The ground-state spin of Cr₄Gd₃ as a pair of butterflies sharing a wing tip

Sites 1, 2, 5, 6 are Cr³⁺ (s = 3/2); sites 3, 4, 7 are Gd³⁺ (s = 7/2). H = Σ J Sᵢ·Sⱼ over 10 bonds (model values, cm⁻¹):
J = 6 on 1–2, 5–6
J = 2 on 1–3, 1–4, 2–3, 2–4, 4–5, 4–6, 5–7, 6–7
Without diagonalizing, which total spin from 1/2 to 33/2 has the least energy E(S)? M is the total Sᶻ.

Bounds are rounded outwards (lower ones down, upper ones up) unless marked “about”. Differences and the percentage come from the printed bounds.

Lieb–Mattis fails on the loop 1–2–3–1, with its 3 antiferromagnetic bonds. A best collinear state turns 3, 4, 7 down and frustrates 1–2, 5–6, for an energy −111 + 2×27 = −57 and |M| = 9/2.

S(A) sums the spins on the sites A, and a ⊗ b → c gives the sizes of two spins and of their sum. In a coupled state Sᵢ acts as gᵢS(A) (projection theorem), with g = 1 at first. Joining A to B adds the energy K times the product S(A)·S(B), where K = Σ J gᵢgⱼ over the bonds between them:
  Align S(4,7) to 7: g = 1/2.
  S₁ with S₂, 3/2 ⊗ 3/2 → 2: product (6 − 3.75 − 3.75)/2 = −0.75, K = 6, energy −4.5; g scales by 1/2 and 1/2.
  S₅ with S₆, 3/2 ⊗ 3/2 → 2: product (6 − 3.75 − 3.75)/2 = −0.75, K = 6, energy −4.5; g scales by 1/2 and 1/2.
  S(4,7) with S(5,6), 7 ⊗ 2 → 5: product (30 − 56 − 6)/2 = −16, K = 4×2×(1/2)×(1/2) = 2, energy −32; g scales by (56 − 16)/30 = 4/3 and −1/3.
  S₃ with S(4,5,6,7), 7/2 ⊗ 5 → 17/2: product (80.75 − 15.75 − 30)/2 = 17.5, K = 0, energy 0; g scales by (15.75 + 17.5)/80.75 = 7/17 and 10/17.
  S(1,2) with S(3…7), 2 ⊗ 17/2 → 13/2: product (48.75 − 6 − 80.75)/2 = −19, K = 2×2×(7/17)×(1/2) + 2×2×(20/51)×(1/2) = 82/51, energy −1558/51.
So min E ≤ −2×4.5 − 32 − 1558/51 = −3649/51, with S = 13/2. A matrix-product state certifies E(13/2) ≤ −72.5. Any sector with a lower bound above that is out.

Split H − 14M into solvable pieces, whose minima add up to a lower bound. M′ is a piece's own M:
  2 S₁·S₂ is least at 3/2 ⊗ 3/2 → 0: 2×(−3.75) = −7.5; likewise S₅·S₆
  S(1,2,3)² − 7M′ is least at spin 5/2: 8.75 − 7×(5/2) = −8.75; likewise S(5,6,7)²
  S(1,2,4)² − 7M′ is least at spin 5/2: 8.75 − 7×(5/2) = −8.75; likewise S(4,5,6)²
Bonds in several pieces get their full J: 3×2 = 6 on 1–2 (and bonds equivalent by symmetry). The pieces' fields total 2×7 = 14 on 1, 2, 4, 5, 6; 7 on 3, 7. The field missing on single spins costs at most 2×7×(7/2) = 49. Subtract the squares' s(s+1) terms, 93. The sum is −2×7.5 − 2×8.75 − 2×8.75 − 49 − 93 = −192, so at M = S, E(S) ≥ −192 + 14S. That reaches −72.5 at S ≈ 8.54, and excludes S ≥ 19/2.

A moment bound minimizes ⟨H⟩ requiring only ⟨O†O⟩ ≥ 0 for spin polynomials O of a given degree (at degree 3, scalars and vectors on connected sites), and that S² acts as S(S+1) in the moments used. Optimality adds two facts about a sector's lowest state: ⟨[H, Sᵢ·Sⱼ×Sₖ]⟩ = 0, and ⟨[O, [H, O]]⟩ ≥ 0 for O = Σ c Sᵢ·Sⱼ. Certified bounds on E(S) (costs are for S = 13/2), with a dash where one wasn't run:
S | multiplets | degree 1 (7 moments, <0.1 s) ≥ | degree 2 (61, <0.1 s) ≥ | + optimality (61, 0.3 s) ≥ | + degree 3 (182, 0.3 s) ≥ | trial ≤
1/2 | 452 | −66.812 | – | – | – | –
3/2 | 856 | −71.061 | – | – | – | –
5/2 | 1170 | −75.115 | −63.913 | – | – | –
7/2 | 1364 | −79.126 | −66.624 | – | – | –
9/2 | 1426 | −83.119 | −69.322 | – | – | –
11/2 | 1368 | −86.395 | −71.932 | −71.885 | −71.209 | −70.264
13/2 | 1218 | −86.798 | −72.639 | −72.614 | −72.502 | −72.500
15/2 | 1012 | −84.185 | −70.312 | −70.295 | −70.219 | −68.744
17/2 | 786 | −78.563 | −64.931 | – | – | –
The spins not listed are already excluded.

Degree 1 removes S = 1/2 and 3/2; degree 2 removes S = 5/2 to 11/2, 15/2 and 17/2. E(13/2) is enclosed to 0.002 cm⁻¹ (0.0028% of 72.5). So the ground state has S = 13/2, and not the collinear 9/2. The lowest level of another spin lies between −71.209 + 72.5 = 1.291 and −70.264 + 72.502 = 2.238 cm⁻¹ higher. In H − hM, no higher spin crosses before h = −70.219 + 72.5 = 2.281 cm⁻¹, about 2.4 T at g = 2 (0.9337 cm⁻¹ per tesla).

Uncertified mean ⟨Sᶻᵢ⟩ at M = S = 13/2 in the last relaxation (trial state in brackets): −0.83 (−0.83) on {1,2,5,6}, 3.32 (3.32) on {3,7}, 3.20 (3.20) on {4}. Over all sites they add up to M, apart from rounding.